A band-filling lower bound for the infinite-U Hubbard model on the chain at n = 7/8

Spin-½ electrons move on an infinite one-dimensional lattice, and the operators c are projected so that no site is doubly occupied. The bonds are j–(j+1). Each site has two bonds.

  H = −Σ_bonds t T_ij,

with T_ij = Σ_σ (c†_iσ c_jσ + h.c.) and n_i = n_i↑ + n_i↓. Here t = 1. There are n = 7/8 electrons per site, and e is the ground-state energy per site. How well does Pauli's principle for the projected operators bound e?

Bounds are rounded outwards (lower ones down, upper ones up), and a tiny safety margin can shift even round values. Gaps and percentages come from the printed numbers.

All sites are equivalent, so a ground state averaged over lattice symmetries and spin rotations has ⟨n_iσ⟩ = 7/16. The projected operators obey {c_iσ, c†_jσ} = δ_ij (1 − n_i,−σ), so a level ε of the hopping matrix holds at most 9/16 of an electron of each spin. For any μ,
  e ≥ 0.875μ + 2 avg f(ε), with f = min(0, τ) and τ = (9/16)(ε − μ),
where avg is the mean over the levels.

The band is ε = −2 cos k. Let w sum the products of t over the walks of j steps from the origin to each site. By j:
    1: 1 on (−1), (1). Σw² = 2.
    2: 2 on (0); 1 on (−2), (2). Σw² = 6.
    3: 3 on (−1), (1); 1 on (−3), (3). Σw² = 20.
    4: 6 on (0); 4 on (−2), (2); 1 on (−4), (4). Σw² = 70.
    5: 10 on (−1), (1); 5 on (−3), (3); 1 on (−5), (5). Σw² = 252.
    6: 20 on (0); 15 on (−2), (2); 6 on (−4), (4); 1 on (−6), (6). Σw² = 924.
The moment M_j = avg ε^j is (−1)^j w at the start, and M_2j = Σw². So M_2 = 2, M_4 = 6, M_6 = 20 and M_8 = 70, and odd ones vanish.

A site's |t| add up to 2, so x = ε/2 lies in [−1, 1], and any polynomial p(x) ≤ f there gives a bound. It suffices that p ≤ 0 and p ≤ τ, which exact root isolation confirms. The mean of x^j is M_j/2^j.
  μ = 2: τ = 0.5625ε − 1.125, p = 1.125x − 1.126, and 1.75 + 2(−1.126) gives e ≥ −0.5020.
  μ = 1.4: τ = 0.5625ε − 0.7875, p = −0.178x⁴ − 0.206x³ + 0.01x² + 1.166x − 0.796, and 1.225 + 2(−0.796 + 0.01 × 0.5 − 0.178 × 0.375) gives e ≥ −0.4905.
  μ = 1.6: τ = 0.5625ε − 0.9, p = −0.139x⁶ − 0.205x⁵ + 0.009x⁴ + 0.099x³ + 0.014x² + 1.114x − 0.903, and 1.4 + 2(−0.903 + 0.014 × 0.5 + 0.009 × 0.375 − 0.139 × 0.3125) gives e ≥ −0.4722.
For the last, with each entry rounded from its exact value:
ε | τ | f | p
−2 | −2.025 | −2.025 | −2.027
−1.5 | −1.744 | −1.744 | −1.746
−1 | −1.463 | −1.463 | −1.464
−0.5 | −1.181 | −1.181 | −1.182
0 | −0.900 | −0.900 | −0.903
0.5 | −0.619 | −0.619 | −0.622
1 | −0.338 | −0.338 | −0.338
1.5 | −0.056 | −0.056 | −0.088
2 | 0.225 | 0 | −0.011

Upper bounds come from trial states. Uncorrelated sites, filled at random, have energy 0. A Fermi sea with one fixed spin direction on each site (a net spin of 0.44 per site) gives e ≤ −0.24362. Matrix-product states of bond dimension 16 and 40 give e ≤ −0.24361 and −0.24362, the last with Sᶻ = 7/16 per cell. A gap is the distance from a lower bound to −0.24362, relative to the energy 0.24362 gained over the uncorrelated sites.

Higher degrees use longer walks:
highest degree allowed | μ | lower bound | gap | seconds
2 | 2 | −0.50200 | 106% | 0.1
4 | 1.4 | −0.49050 | 101% | <0.1
6 | 1.6 | −0.47213 | 94% | 0.1
8 | 1.49 | −0.46985 | 93% | 0.1
12 | 1.58 | −0.46453 | 91% | 0.2
16 | 1.56 | −0.46272 | 90% | 0.2
24 | 1.54 | −0.46145 | 89% | 0.4

Without the projection, the degree-24 bound on the free band is −1.25202, a gap of 414%. The table's last row closes 78% of that.

Anderson's bound instead spreads one cell of H − μN over equivalent terms of an operator h on the sites 0 1 2 3 4 5, numbered from 1, and takes its lowest level over all particle numbers. The best weights, at μ = 2, round to
  h = −0.47(T_12 + T_56)/2 − 0.33(T_23 + T_45)/2 − 0.2 T_34 − 0.47(n_1 + n_6)/2 − 0.8(n_2 + n_5)/2 − 0.73(n_3 + n_4)/2.
With 0, 1, 2, … electrons the lowest levels are about 0.00, −0.71, −1.32, −1.76, −1.951, −2.000, −2.000. The proved minimum gives e ≥ −2.00001 + 2 × 0.875 = −0.25001.
Below, n varies, and new upper bounds are from mean-field states.
n | no projection | degree 24 | cluster | upper bound
1/8 | −0.24886 | −0.24869 | −0.25001 | −0.24362
1/4 | −0.48845 | −0.48446 | −0.46379 | −0.45015
1/2 | −0.90252 | −0.82902 | −0.66667 | −0.63661
3/4 | −1.17920 | −0.75883 | −0.46379 | −0.45015
7/8 | −1.25202 | −0.46145 | −0.25001 | −0.24362
The cluster beats the degree-24 bound at n = 1/4, 1/2, 3/4 and 7/8.

Result: −0.25001 ≤ e ≤ −0.24362, a gap of 2.6%. The lower bound comes from the cluster, as worked above.